Chiral two-photon Rabi model with a cross-Kerr term: lowest level of a sector

A doublet (σz = ±1, σ₊ = σ₋† = |↑⟩⟨↓|) couples to untruncated oscillators a and b. In units of a's quantum,
H = a†a + 0.5b†b + 0.1σz + 0.05a†a b†b + 0.4(a²σ₊ + a†²σ₋) + 0.4(b†²σ₊ + b²σ₋).
Enclose the lowest energy E among the states that H connects to |0,0,↓⟩ (no quanta in a, none in b).

Bounds are rounded outwards (lower ones down, upper ones up). Gaps, misses and percentage errors come from the printed numbers.

a²σ₊ annihilates |0,0,↓⟩, and b†²σ₊ and a†²σ₋ alternately generate |0,0,↓⟩, |0,2,↑⟩, |2,2,↓⟩, |2,4,↑⟩, |4,4,↓⟩, …. In this chain d(n) = ⟨n|H|n⟩ and β(n) = ⟨n−1|H|n⟩², counting sites from 0.
|2j,2j,↓⟩: d(2j) = 2j + 0.5(2j) − 0.1 + 0.05(2j)² = 0.2j² + 3j − 0.1, β(2j) = 0.16(2j)(2j−1).
|2j,2j+2,↑⟩: d(2j+1) = 2j + 0.5(2j+2) + 0.1 + 0.05(2j)(2j+2) = 0.2j² + 3.2j + 1.1, β(2j+1) = 0.16(2j+2)(2j+1).
Thus d = −0.1, 1.1, 3.1, 4.5, 6.7, 8.3, 10.7, 12.5, … and β = 0, 0.32, 0.32, 1.92, 1.92, 4.8, 4.8, 8.96, ….

For any weight q > 0, a link can lower the energy by at most qψ(n)² + (β/q)ψ(n−1)², by a completed square. So H ≥ diag R, with R(n) = d(n) − q(n) − β(n+1)/q(n+1) and q(0) = 0. The weights q(2j) = 2j and q(2j+1) = 0.64(2j+2) give
R(2j) = 0.2j² + 3j − 0.1 − 2j − 0.25(2j+1) = 0.2j² + 0.5j − 0.35,
R(2j+1) = 0.2j² + 3.2j + 1.1 − 0.64(2j+2) − 0.16(2j+1) = 0.2j² + 1.6j − 0.34.
So R = −0.35, −0.34, 0.35, 1.46, 1.45, … and E ≥ R(0) = −0.35.

Now keep sites 0 to 3 exact. For the tail, q(2j) = 2j and q(2j+1) = 2j+2 give
R(2j) = 0.2j² + 3j − 0.1 − 2j − 0.16(2j+1) = 0.2j² + 0.68j − 0.26,
R(2j+1) = 0.2j² + 3.2j + 1.1 − (2j+2) − 0.16(2j+1) = 0.2j² + 0.88j − 1.06.
Beyond site 3, R(n) ≥ R(5) = 1.5 ≥ x = −0.3401, so there the pivots of H − x, eliminated inwards by p(n) = d(n) − x − β(n+1)/p(n+1), are at least q(n). From q(4) = 4, rounding down:
p(3): 4.8401 − 1.92/4 → 4.3601
p(2): 3.4401 − 1.92/4.3601 → 2.9997
p(1): 1.4401 − 0.32/2.9997 → 1.3334
p(0): 0.2401 − 0.32/1.3334 → 0.0001
All are positive, so E ≥ −0.3401. The state ψ = (50, −21, 4, −1) has Σψ² = 2958 and Σdψ² = −250 + 485.1 + 49.6 + 4.5 = 289.2, and the links subtract 2(1050√0.32 + 84√0.32 + 4√1.92) ≥ 1294.05, so ⟨H⟩ ≤ (289.2 − 1294.05)/2958 ≤ −0.3397.

The coupling lowers the level by S = d(0) − E ≈ 0.240. Each row is a separate certificate, whose pivots keep more digits than the worked ones.
last site kept | lower (pivots) | upper (chain cut there) | gap/S | time
1 | −0.349 | −0.324 | 0.10 | 5 ms
2 | −0.3403 | −0.3379 | 0.010 | 3 ms
3 | −0.34001 | −0.33976 | 0.0010 | 4 ms
4 | −0.339913 | −0.339894 | 7.9e-5 | 4 ms
5 | −0.3399078 | −0.3399064 | 5.8e-6 | 4 ms
6 | −0.339907202 | −0.339907120 | 3.4e-7 | 4 ms

The bound −0.35 misses by 4.2% of S, of which 61% is ⟨R⟩ − R(0) and 39% the dropped squares. Uncertified, ⟨a†a⟩ ≈ 0.0117, ⟨b†b⟩ ≈ 0.316 and ⟨σz⟩ ≈ −0.696.

Second-order perturbation theory about site 0 gives −0.1 − 0.32/1.2 ≈ −0.3667, which is too low by 11% of S. Fourth order adds (0.32/1.2²)(0.32/1.2 − 0.32/3.2) ≈ 0.0370, and the sum, −0.3297, is too high by 4.3% of S.

With the couplings scaled by λ, new round weights, and the miss and S taken from each row's upper bound:
λ | bound from the least R | E | its miss/S
0.25 | −0.12000 | [−0.11653, −0.11652] | 21%
0.5 | −0.1800 | [−0.1646, −0.1645] | 24%
1.5 | −0.6625 | [−0.6014, −0.6013] | 12%
2 | −1.180 | [−0.974, −0.973] | 24%
3 | −5.700 | [−4.765, −4.764] | 20%